A moment hierarchy for spins 5/2 on a triangulated polyhedron with 15 vertices

All 15 sites have spin s = 5/2. H = Σ J Sᵢ·Sⱼ over 39 bonds:
J = 1 on the path 1–2–…–15, 1–3, 1–9, 1–10, 2–4, 2–10, 3–7, 3–8, 3–9, 4–7, 4–10, 4–11, 5–7, 5–11, 6–11, 6–12, 7–12, 8–12, 8–14, 8–15, 9–13, 9–14, 10–13, 11–13, 12–15, 13–15
It has 4.7×10¹¹ states and 12 site symmetries. Enclose its ground-state energy E₀.

Bounds are rounded outwards (lower ones down, upper ones up). Gaps and percentages come from the printed bounds.

Luttinger–Tisza. As a matrix, J + diag(μ) ⪰ 0 for μ = 2 on {1,2,5,6,14,15} and 3 on {3,4,7…13}. Then H + ½Σ μSᵢ² is a sum of squares, and E₀ ≥ −½Σ μ s(s+1) = −½(6×2×8.75 + 9×3×8.75) ≥ −170.63. With s² instead, unentangled states have ⟨H⟩ ≥ −121.88.

Or split H into solvable pieces and their symmetry images, and add up the minima. S(A) sums the spins on the sites A:
  0.25 S(1,2,3)² ≥ 0.25×(1/2)×(3/2) = 0.1875; likewise S(1,2,10)², S(5,6,7)², S(5,6,11)², S(8,14,15)² and S(13,14,15)²
  0.25 S(1,3,9)² ≥ 0.25×(1/2)×(3/2) = 0.1875 [12 images]
  0.25 S(3,4,7)² ≥ 0.25×(1/2)×(3/2) = 0.1875; likewise S(3,8,9)², S(4,10,11)², S(7,8,12)², S(9,10,13)² and S(11,12,13)²
  0.25 S(3,7,8)² ≥ 0.25×(1/2)×(3/2) = 0.1875; likewise S(10,11,13)²
Pairs in several pieces get their full J: 2×0.5 = 1 on 1–2, 1–3, 1–9, 3–4, 3–7 (and pairs equivalent by symmetry). Subtract the squares' s(s+1) terms, 19.5×8.75 = 170.625. So E₀ ≥ 6×0.1875 + 12×0.1875 + 6×0.1875 + 2×0.1875 − 170.625 = −165.75. Luttinger–Tisza's optimum would make 0.25 S(3,4,7)² ≈ 0.00, below its minimum.

From above, couple spins of sizes a and b to c (a ⊗ b → c), step by step. In a coupled state Sᵢ acts as gᵢS(A) (projection theorem), with g = 1 at first. Joining A to B adds the energy K times the product S(A)·S(B), where K = Σ J gᵢgⱼ over the bonds between them:
  Align S(1,4,6,8,13) to 25/2: g = 1/5.
  Align S(2,7,9,11,15) to 25/2: g = 1/5.
  Align S(3,5,10,12,14) to 25/2: g = 1/5.
  S(1,4,6,8,13) with S(3,5,10,12,14), 25/2 ⊗ 25/2 → 13: product (182 − 168.75 − 168.75)/2 = −77.75, K = 13×1×(1/5)×(1/5) = 0.52, energy −40.43; g scales by 1/2 and 1/2.
  S(1,3,4,5,6,8,10,12,13,14) with S(2,7,9,11,15), 13 ⊗ 25/2 → 1/2: product (0.75 − 182 − 168.75)/2 = −175, K = 26×1×(1/10)×(1/5) = 0.52, energy −91.
So E₀ ≤ −40.43 − 91 = −131.43, with S = 1/2.

Matrix-product states of spin 1/2 keeping 10, 30, 100 and 300 multiplets (46 s) certify E₀ ≤ −128.51, −135.04, −136.28 and −136.49. From below, minimize ⟨H⟩ over moments that obey ⟨O†O⟩ ≥ 0 for O in a growing span of operators, and two commutator conditions that any ground state meets. Quadratics are Sᵢ·Sⱼ, Sᵢ×Sⱼ and the symmetric traceless tensors SᵢᵃSⱼᵇ (also with i = j). Gaps are relative to the best trial energy, −136.49:
  the identity and the 15 spins, which is Luttinger–Tisza with the best μ (16 moments, <0.1 s): E₀ ≥ −170.63, gap 25%
  + quadratics on the 39 bonds (253 moments, 0.2 s): E₀ ≥ −140.67, gap 3.1%
  + quadratics on 90 pairs within distance 2 (563 moments, 0.8 s): E₀ ≥ −138.20, gap 1.3%
  + quadratics on all 105 pairs (590 moments, 1 s): E₀ ≥ −138.13, gap 1.2%
  + ⟨[H, Sᵢ·Sⱼ×Sₖ]⟩ = 0 (590 moments, 0.9 s): E₀ ≥ −138.10, gap 1.2%
  + ⟨[O†, [H, O]]⟩ ≥ 0 (590 moments, 4 s): E₀ ≥ −137.90, gap 1.0%
So −9.194 ≤ E₀/15 ≤ −9.099. Entanglement gains at least −121.88 + 136.49 = 14.61, and the enclosure's width, 1.41, is 9.7% of that.

The quadratics gain 32.5 in reaching −138.13. That bound falls to −141.51 (10% of the gain lost) without Sᵢ·Sⱼ, falls to −163.53 (78% of the gain lost) without Sᵢ×Sⱼ and barely changes without the tensors.

Uncertified mean ⟨Sᵢ·Sⱼ⟩ in the last relaxation (trial state in brackets), for 63 of the 105 pairs:
  distance 1: −3.90 (−3.84) on 3 pairs like 1–2, −3.56 (−3.52) on 12 pairs like 1–3, −3.62 (−3.58) on 6 pairs like 1–9, −3.44 (−3.42) on 12 pairs like 3–4, −3.42 (−3.38) on 6 pairs like 3–7
  distance 2: 5.99 (5.99) on 6 pairs like 1–4, −2.79 (−2.86) on 12 pairs like 1–7
  distance 3: −3.04 (−3.01) on 6 pairs like 1–5
The pieces' gap of 21% arises as the trial state's unrounded correlations give 0.25 S(1,2,3)² ≈ 1.12 against 0.1875, 0.25 S(1,3,9)² ≈ 1.3 against 0.1875, 0.25 S(3,4,7)² ≈ 1.5 against 0.1875 and 0.25 S(3,7,8)² ≈ 1.5 against 0.1875.

With ⟨H⟩ at most the trial energy, quadratics and commutators certify that in any ground state ⟨Sᵢ·Sⱼ⟩, averaged over the 6 pairs like 3–7, is in [−3.62, −2.96], out of [−8.75, 6.25]. Likewise S(S+1) ≤ 6.5, so the total spin is at most 3/2.